Bazley's bounds for two electrons on a sphere around a magnetic monopole

Two electrons on a sphere that is pierced evenly by five flux quanta have H = ½(π₁² + π₂²) + V, with V = 8/r along the chord r, for unit radius. For a radius of 8 bohr the energy is E/64 hartree. The π are kinetic momenta, every Landau level is kept, and there is no Zeeman term. E is the lowest level with total angular momentum 0, whose states are spatially antisymmetric.

Bounds are rounded outwards (lower ones down, upper ones up). Gaps come from the printed numbers.

Write the state as f(r) times the free state in the lowest Landau level. On f, H = 5/2 + K + V, and means ⟨…⟩ have the weight r¹¹ on [0, 2]. Here Krᵏ = ¼k(k + 12) rᵏ − k(k + 10) rᵏ⁻², so Kr² = −24 + 7r² and Kr⁴ = −56r² + 16r⁴. ⟨Krᵏ⟩ = 0 and ⟨r⟩ = 24/13 give ⟨r⁻¹⟩ = 6/11, ⟨r²⟩ = 24/7, ⟨r³⟩ = 32/5, ⟨r⁴⟩ = 12, ⟨r⁵⟩ = 384/17, ⟨r⁶⟩ = 128/3, ⟨r⁷⟩ = 1536/19, ⟨r⁸⟩ = 768/5 and ⟨r⁹⟩ = 2048/7.

K has eigenfunctions f₀ = 1, f₁ = 1 − (7/24)r² and f₂ = 1 − (2/3)r² + (3/28)r⁴, at 0, 7 and 16, and ⟨f₁²⟩ = ⟨1 − (7/12)r² + (49/576)r⁴⟩ = 1 − 2 + 49/48 = 1/48 and ⟨f₂²⟩ = ⟨1 − (4/3)r² + (83/126)r⁴ − (1/7)r⁶ + (9/784)r⁸⟩ = 1 − 32/7 + 166/21 − 128/21 + 432/245 = 1/735. If P projects on the first n, Schwarz's inequality gives Bazley's V ≥ P(PV⁻¹P)⁻¹P. K plus this smaller operator is an n × n matrix with all other levels untouched, so its levels are lower bounds. V⁻¹ = r/8 needs
⟨f₀|r|f₀⟩ = ⟨r⟩ = 24/13
⟨f₀|r|f₁⟩ = ⟨r − (7/24)r³⟩ = 24/13 − 28/15 = −4/195
⟨f₁|r|f₁⟩ = ⟨r − (7/12)r³ + (49/576)r⁵⟩ = 24/13 − 56/15 + 98/51 = 38/1105
⟨f₀|r|f₂⟩ = ⟨r − (2/3)r³ + (3/28)r⁵⟩ = 24/13 − 64/15 + 288/119 = −8/23205
⟨f₁|r|f₂⟩ = ⟨r − (23/24)r³ + (19/63)r⁵ − (1/32)r⁷⟩ = 24/13 − 92/15 + 2432/357 − 48/19 = −172/146965
⟨f₂|r|f₂⟩ = ⟨r − (4/3)r³ + (83/126)r⁵ − (1/7)r⁷ + (9/784)r⁹⟩ = 24/13 − 128/15 + 5312/357 − 1536/133 + 1152/343 = 15128/7201285.
Normalized, V⁻¹ ≈ [[0.2308, −0.01776, −0.001168], [−0.01776, 0.2063, −0.02748], [−0.001168, −0.02748, 0.1930]], which is inverted before rounding.
n = 1 gives the level 8/(24/13) ≈ 4.333 < 7, so E − 5/2 ≥ 4.333.
For n = 2, inverting and adding K gives [[4.36224, 0.37557], [0.37557, 11.87883]], with lowest eigenvalue 8.120535 − √(3.758295² + 0.37557²) ≈ 4.344 < 16, so E − 5/2 ≥ 4.343.
For n = 3, inverting and adding K gives [[4.3635, 0.3865, 0.0814], [0.3865, 11.9744, 0.7105], [0.0814, 0.7105, 21.2829]], with lowest eigenvalue 4.344 < 27, so E − 5/2 ≥ 4.343.

From above, ⟨1/r − (7/24)r⟩ = 6/11 − 7/13 = 1/143 and ⟨1/r − (7/12)r + (49/576)r³⟩ = 6/11 − 14/13 + 49/90 = 167/12870 give the Ritz matrix [[4.364, 0.388], [0.388, 11.983]], with lowest eigenvalue 8.1735 − √(3.8095² + 0.388²) ≈ 4.344. Here are the bounds on E − 5/2, with gaps relative to V's shift of this level, about 4.34.
n | lower | upper | gap
1 | 4.333 | 4.364 | 0.71%
2 | 4.34352 | 4.34397 | 0.010%
4 | 4.3438211 | 4.3438257 | 0.00011%
8 | 4.343824882 | 4.343824902 | 4.6×10⁻⁷%
16 | 4.34382489953 | 4.34382489958 | 1.2×10⁻⁹%
Even functions miss the cusp f′(0)/f(0) = 8/11. Altogether 6.84382489953 ≤ E ≤ 6.84382489958.